Delsarte–Yudin bounds for 8 axes on ℝP³ with the frame potential (1 − r²)^(3/2)

N = 8 undirected axes in ℝ⁴ act as classical particles. Two at an angle θ have the distance r = sin θ. (As unit quaternions they are orientations of a rigid body, and θ is half the rotation angle.) The energy E sums (1 − r²)^(3/2) over all 28 pairs, and E₀ is its minimum. Particles may coincide.

Bounds are rounded outwards (lower ones down, upper ones up). Gaps and the slack on the trial come from the printed bounds.

With t = cos²θ, a pair has f(t) = t^(3/2). The zonal polynomials of ℝP³ are P₁ = (4t − 1)/3, P₂ = (16t² − 12t + 1)/5, P₃ = (64t³ − 80t² + 24t − 1)/7, P₄ = (256t⁴ − 448t³ + 240t² − 40t + 1)/9, P₅ = (1024t⁵ − 2304t⁴ + 1792t³ − 560t² + 60t − 1)/11, … By the addition theorem, each structure factor S_k = 1 + (1/4) Σ_pairs P_k(t) is a sum of squares. For h = Σ c_k P_k,
E = 32 c₀ − 4 h(1) + Σ_pairs (f − h) + 4 Σ_(k≥1) c_k S_k,
so E₀ ≥ 32 c₀ − 4 h(1) if h ≤ f and c₁, c₂, … ≥ 0. Numerically f = 0.170 + 0.655 P₁ + 0.202 P₂ − 0.0360 P₃ + 0.0137 P₄ − 0.00684 P₅ + 0.00393 P₆ + … The negative P₃ term rules out h = f.

Linear programs find h, and interval arithmetic proves h ≤ f. The dual optimum (uncertified) gives a particle w partners at each contact point t, and its first negative S_k shows the least degree worth trying next.
degree | t (w) with w ≥ 0.01 | f(t) | lower bound | next S_k ≤ −0.002 (k ≤ 20) | seconds
1 | 0.143 (7) | 0.054 | 1.511 | – | 0.09

The best of 300 descents has, numerically, 2 kinds of site (4 + 4). Its pairs lie at t = 0.072 (×6), 0.132 (×6), 0.147 (×12), 0.265 (×4), where f = 0.01940, 0.04800, 0.05655, 0.1365 (at the unrounded t). Its S_k start 0.018, 0.51, 1.8, 0.38, 1.2, 1.1. Its verified energy gives 1.511 ≤ E₀ ≤ 1.629. Relative to the upper bound, the gap is 7.2% at degree 1.

A short certificate is exactly
h = 0.115 + 0.43 P₁,
with h ≤ f proved on 9 subintervals. It has h(1) = 0.545 against f(1) = 1, so E₀ ≥ 1.500. Its slack on the trial is 0.129. From unrounded values, S₁ supplies 24.0% of that. The table shares out the rest, assigning the trial's pairs to the nearest local minimum of f − h.
t | P₁ | f | h | pairs | share of slack
0.146 | −0.139 | 0.056 | 0.055 | 28 | 76.0%

The same h gives E₀ ≥ 0.0575N² − 0.2725N for every N.
N | lower | upper
6 | 0.4350 | 0.5148
7 | 0.910 | 1.030
8 | 1.500 | 1.629
9 | 2.205 | 2.380
10 | 3.025 | 3.160